Ground-state phase diagram of the Ising model on the breathing kagome lattice

The infinite breathing kagome lattice has sites (0,0), (2,0), (0,2), repeated with periods (5,0) and (0,5), with metric R² = x² + xy + y². Each site has a spin σ = ±1, and H = Σ J σᵢσⱼ + Σ Y σᵢσⱼσₖσₗ, counting each pair once, with couplings labelled by symmetry class. Y acts on every image of the 4-site cluster (0,−3), (−3,0), (0,0), (2,0) (2 per site).

class | R² | example | pairs per site
1 | 4 | (0,0) to (2,0) | 1
2 | 9 | (−3,0) to (0,0) | 1

Bound the ground-state energy per site, E₀, for all real J₁, J₂ and Y.

With spatial averages C = ⟨σᵢσⱼ⟩ and U = ⟨σᵢσⱼσₖσₗ⟩, the energy per site is E = J₁C₁ + J₂C₂ + 2YU. An inequality that holds in every state of a small cluster can be averaged over all the cluster's symmetry images. That makes it a linear constraint on these moments in any configuration, periodic or not. Below, a, b, c, … are the values on a cluster's sites, in order, and brackets give the classes of their pairs.

On the equilateral triangle a (0,−3), b (−3,0), c (0,0) [all pairs in class 2], ⟨(a+b+c)²⟩ = 3 + 6C₂ ≥ 1, as the sum is odd, so L₁ = 1 + 3C₂ ≥ 0.
On the equilateral triangle a (0,0), b (2,0), c (0,2) [all pairs in class 1], (a+b+c)² ≥ 1 gives L₂ = 1 + 3C₁ ≥ 0.
On a (0,−3), b (−3,0), c (0,0), d (2,0), add these lines, whose means follow the arrows:
  −cd → −C₁
  −ab → −C₂
  abcd → U
Over 2⁴ states the least sum is −1, so L₃ = 1 − C₁ − C₂ + U ≥ 0.
On the sites of L₃, add:
  −cd → −C₁
  ab → C₂
  −abcd → −U
Over 2⁴ states the least sum is −1, so L₄ = 1 − C₁ + C₂ − U ≥ 0.
On the sites of L₃, add:
  cd → C₁
  −ab → −C₂
  −abcd → −U
Over 2⁴ states the least sum is −1, so L₅ = 1 + C₁ − C₂ − U ≥ 0.
On a (0,−3), b (−3,0), c (0,0), d (2,0), e (0,2), add:
  de → C₁
  −(abcd + abce) → −2U
Over 2⁵ states the least sum is −1, so L₆ = 1 + C₁ − 2U ≥ 0.
On the sites of L₆, add:
  de → C₁
  abcd + abce → 2U
Over 2⁵ states the least sum is −1, so L₇ = 1 + C₁ + 2U ≥ 0.
On a (5,−3), b (0,0), c (2,0), d (5,0), e (7,0), f (0,2), g (5,2), k (0,5), add:
  fk → C₂
  bg − ek → 0, in a further class 5, with R² = 39
  abcd + acde + acdf + acdg → 4U
Over 2⁸ states the least sum is −3, so L₈ = 3 + C₂ + 4U ≥ 0.

These enclose a polytope with 10 vertices. As E is linear, its least value at a vertex bounds E₀ from below.

vertex | k with Lₖ = 0 | C₁ | C₂ | U | E
I | 3, 4, 5, 6 | 1 | 1 | 1 | J₁ + J₂ + 2Y
II | 1, 2, 7 | −1/3 | −1/3 | −1/3 | (−J₁ − J₂ − 2Y)/3
III | 1, 3, 4 | 1 | −1/3 | −1/3 | (3J₁ − J₂ − 2Y)/3
IV | 2, 3, 5, 7 | −1/3 | 1 | −1/3 | (3J₂ − J₁ − 2Y)/3
V | 2, 5, 6 | −1/3 | 1/3 | 1/3 | (J₂ + 2Y − J₁)/3
VI | 1, 2, 6 | −1/3 | −1/3 | 1/3 | (2Y − J₁ − J₂)/3
VII | 1, 7, 8 | 1/3 | −1/3 | −2/3 | (J₁ − J₂ − 4Y)/3
VIII | 1, 4, 6 | 1/9 | −1/3 | 5/9 | (J₁ − 3J₂ + 10Y)/9
IX | 3, 7, 8 | 3/7 | −1/7 | −5/7 | (3J₁ − J₂ − 10Y)/7
X | 1, 3, 8 | 2/3 | −1/3 | −2/3 | (2J₁ − J₂ − 4Y)/3

Periodic structures realize these:
I: σ = +1 everywhere.
II: σ = −1 only where x + y ≡ 0 mod 5 (3-site cell).
III: σ = −1 only where y ≡ 0 mod 2 (6-site cell).
IV: σ = −1 only where y ≡ 0, 7 mod 10 (6-site cell).
V: σ = −1 only where 2x + y ≡ 2, 9 mod 10 (6-site cell).
VI: σ = −1 only where 2x + y ≡ 0, 2, 5 mod 10 (6-site cell).
VII: σ = −1 only where 4x + y ≡ 0, 2, 3, 7, 8, 13 mod 20 (12-site cell).
VIII: σ = −1 only where x − y ≡ 0, 2, 7, 10, 12, 18, 20, 23, 28 mod 30 (18-site cell).
IX: σ = −1 only where 2x − y ≡ 0, 4, 18, 20, 28, 34 mod 35 (21-site cell).
X: σ = −1 only where 3x − y ≡ 0, 1, 3, 5, 6, 11, 18, 20, 25, 26, 33, 38 mod 40 (24-site cell).

As all 10 are realized, the bound is always exact. A realized vertex is a ground state wherever no adjacent vertex (in brackets) is lower, for example:
IV: J₁ + 2Y ≥ 0 (I), J₂ ≤ 0 (II), 2Y ≥ J₂ (V), 2J₁ ≥ 3J₂ + 2Y (IX).
V: 2J₁ + J₂ + 2Y ≥ 0 (I), J₂ ≥ 2Y (IV), J₂ ≤ 0 (VI).
VI: Y ≤ 0 (II), J₂ ≥ 0 (V), J₁ + Y ≥ 0 (VIII).
VII: Y ≥ J₁ (II), J₁ + 2J₂ ≥ Y (IX), J₁ ≥ 0 (X).
VIII: 2J₁ + 3J₂ + 2Y ≥ 0 (I), J₁ ≥ 2Y (III), J₁ + Y ≤ 0 (VI).
IX: 3J₂ + 2Y ≥ 2J₁ (IV), Y ≥ J₁ + 2J₂ (VII), 5J₁ + 2Y ≥ 4J₂ (X).
X: J₁ + 2Y ≥ 0 (III), J₁ ≤ 0 (VII), 4J₂ ≥ 5J₁ + 2Y (IX).

The last table starts from the box in which each moment has its own range, and admits the Lₖ by cluster size. It counts the region's vertices and those that a structure realizes. The searches whose results were kept took 0.6 s.

inequalities | vertices | realized | relative volume
none | 8 | 1 | 6.95
up to 3 sites | 8 | 1 | 3.09
up to 4 sites | 7 | 3 | 1.33
up to 5 sites | 8 | 7 | 1.001
up to 8 sites | 10 | 10 | 1.000